Lower bounds from spin-reflection positivity for an acyclic C₁₂H₁₄ non-Kekulé diradical in the Pariser–Parr–Pople model

The molecule is C₁₂H₁₄, with the SMILES [CH2]C(=C)C=CC(C=C)=CC([CH2])=C. Its 12 carbons, numbered in that order, have one π orbital each, and the 11 bonds are 1–2–3, 4–5–6–7–8, 9–10–11, 2–4, 6–9 and 10–12. The Hamiltonian is H = −t Σ hᵢⱼ + U Σ nᵢ↑nᵢ↓ + Σ Vᵢⱼ(nᵢ − 1)(nⱼ − 1), where hᵢⱼ = Σσ (c†ᵢσ cⱼσ + h.c.) hops along a bond. Here t = 2.4 eV and U = 11.26 eV. The geometry is idealized as flat, with bonds of 1.4 Å and 120° angles; 1–2–4–5, 2–4–5–6, 4–5–6–7, 9–6–7–8, 5–6–9–10 and 6–9–10–12 are trans. The last sum has each pair of atoms once. At r Å apart, Vᵢⱼ is Ohno's form U/√(1 + (Ur/14.4)²) rounded to 0.01 eV, which at the shortest distances gives 7.59 eV at 1.40 Å, 5.25 eV at 2.425 Å and 4.68 eV at 2.80 Å.

E(M) is the lowest energy of this finite lattice model with 12 π electrons and Sᶻ = M, that is, with total spin at least M. We certify these energies and the spin gap.

Bounds are rounded outwards (lower ones down, upper ones up), unless marked ≈. Differences and percentages come from the printed numbers, and errors marked < are rounded up.

Atoms 1, 3, 4, 6, 8 and 10 form one sublattice, against six in the other, and we start from half the difference, M = 0. Exchange particles and holes for the down spins, with a sign on one sublattice. A state becomes a 924×924 matrix W, indexed by the occupations a of six up electrons and b of six down holes. H acts as L(W) = TW + WT + D∘W, where T is the spinless hopping, ∘ multiplies entries, and D(a, b) = ½Σᵢⱼ Vᵢⱼ(aᵢ − bᵢ)(aⱼ − bⱼ) with Vᵢᵢ = 11.26 eV. Moving one electron from atom 1 to 2 costs D = 11.26 − 7.59 = 3.67 eV. The matrix V has no eigenvalue below 1.81 eV, so the cross term −a·Vb is minus a Gram matrix.

Replacing a Hermitian W by |W| can't raise that term and changes no other, so some lowest state has W₀ ⪰ 0 (Lieb). If W ≻ 0 and L(W) ⪰ eW, then E(0) tr(W₀W) = tr(W₀L(W)) ≥ e tr(W₀W). This matrix form of Barta's bound needs only 924×924 factorizations for 853,776 amplitudes. The Hückel levels are ±5.103, ±4.350, ±3.617, ±2.104, ±0.943 and 0 (twice) eV. W = 1 has L(W) = 2T, so the lowest six give e ≈ 2×(−16.117) = −32.234 eV. The best determinant found gives −21.43770 eV and a converged Lanczos vector −22.80482 eV. Errors below are measured from the latter, as shares of the correlation energy between the two, 1.36712 eV.

The matrix exp(−βT) is a projected spin-density-wave state, and multiplying its entries by exp(−gD), a Jastrow factor, keeps it positive (β and g are in 1/eV). With tr W² = 1 and δ = 10⁻⁷ added to the diagonal, the largest e and the Rayleigh quotient bracket E(0) (a dash is below −100):

β | g = 0 | g = 0.02 | g = 0.05 | g = 0.07 | g = 0.1
0.3 | [−31.3, −20.7] | [−25.2, −20.5] | [−24.8, −19.9] | [−25.0, −19.4] | [−25.5, −18.5]
0.5 | [–, −21.6] | [−68, −21.93] | [−26.5, −22.02] | [−23.79, −21.90] | [−24.3, −21.4]
0.7 | [–, −21.4] | [–, −21.93] | [−39, −22.34] | [−26.2, −22.43] | [−24.2, −22.29]
1.5 | [–, −20.7] | [–, −21.4] | [−67, −22.19] | [−47, −22.47] | [−36, −22.61]
3 | [–, −20.4] | [–, −21.2] | [−88, −22.02] | [−90, −22.34] | [−96, −22.54]
10 | [–, −20.3] | [–, −21.1] | [–, −21.96] | [–, −22.30] | [–, −22.51]

The best lower bound here, at β = 0.5 and g = 0.07, errs by 72%, and the best upper bound, at β = 1.5 and g = 0.1, by 14%. The latter state's own lower bound is worse than that of W = 1. Lanczos vectors grown from W = 1 needn't be positive, so δ is tuned for their lower bounds.

steps | least eigenvalue of W | δ | E(0) ≥ | error | E(0) ≤ | error
4 | −0.03 | 0.1 | −27.50 | 343% | −18.754 | 296%
8 | −0.008 | 0.03 | −24.22 | 104% | −22.296 | 37%
12 | −0.006 | 0.1 | −26.48 | 269% | −22.719 | 6.3%
16 | −0.001 | 0.03 | −26.47 | 268% | −22.791 | 1.0%
24 | −2×10⁻⁴ | 0.001 | −23.19 | 28% | −22.80448 | 0.025%
32 | −8×10⁻⁶ | 10⁻⁴ | −22.837 | 2.4% | −22.80482 | <0.0008%

After 112 Lanczos steps, W's eigenvalues begin 0.632, 0.632, 0.157, 0.157 and 0.151, and four of the 924 are below 10⁻⁷. With δ = 10⁻⁹ it proves −22.80483 ≤ E(0) ≤ −22.80482 eV, in 14 s. Other sectors go the same way.

M | size of W | free electrons | E(M) ≥ | E(M) ≤ | E(M) − E(M − 1)
0 | 924 | −32.234 | −22.8049 | −22.8048 | –
1 | 792 | −32.234 | −22.7771 | −22.7770 | [0.0277, 0.0279]
2 | 495 | −30.348 | −21.5078 | −21.5077 | [1.2692, 1.2694]
3 | 220 | −26.140 | −18.5596 | −18.5595 | [2.9481, 2.9483]
4 | 66 | −18.906 | −13.0676 | −13.0675 | [5.4919, 5.4921]
5 | 12 | −10.206 | −6.8668 | −6.8667 | [6.2007, 6.2009]
6 | 1 | 0.000 | 0.0000 | 0.0000 | [6.8667, 6.8668]

So the ground state is a singlet, and the lowest state of higher spin is 0.0277 to 0.0279 eV above it, against 0.000 eV for free electrons.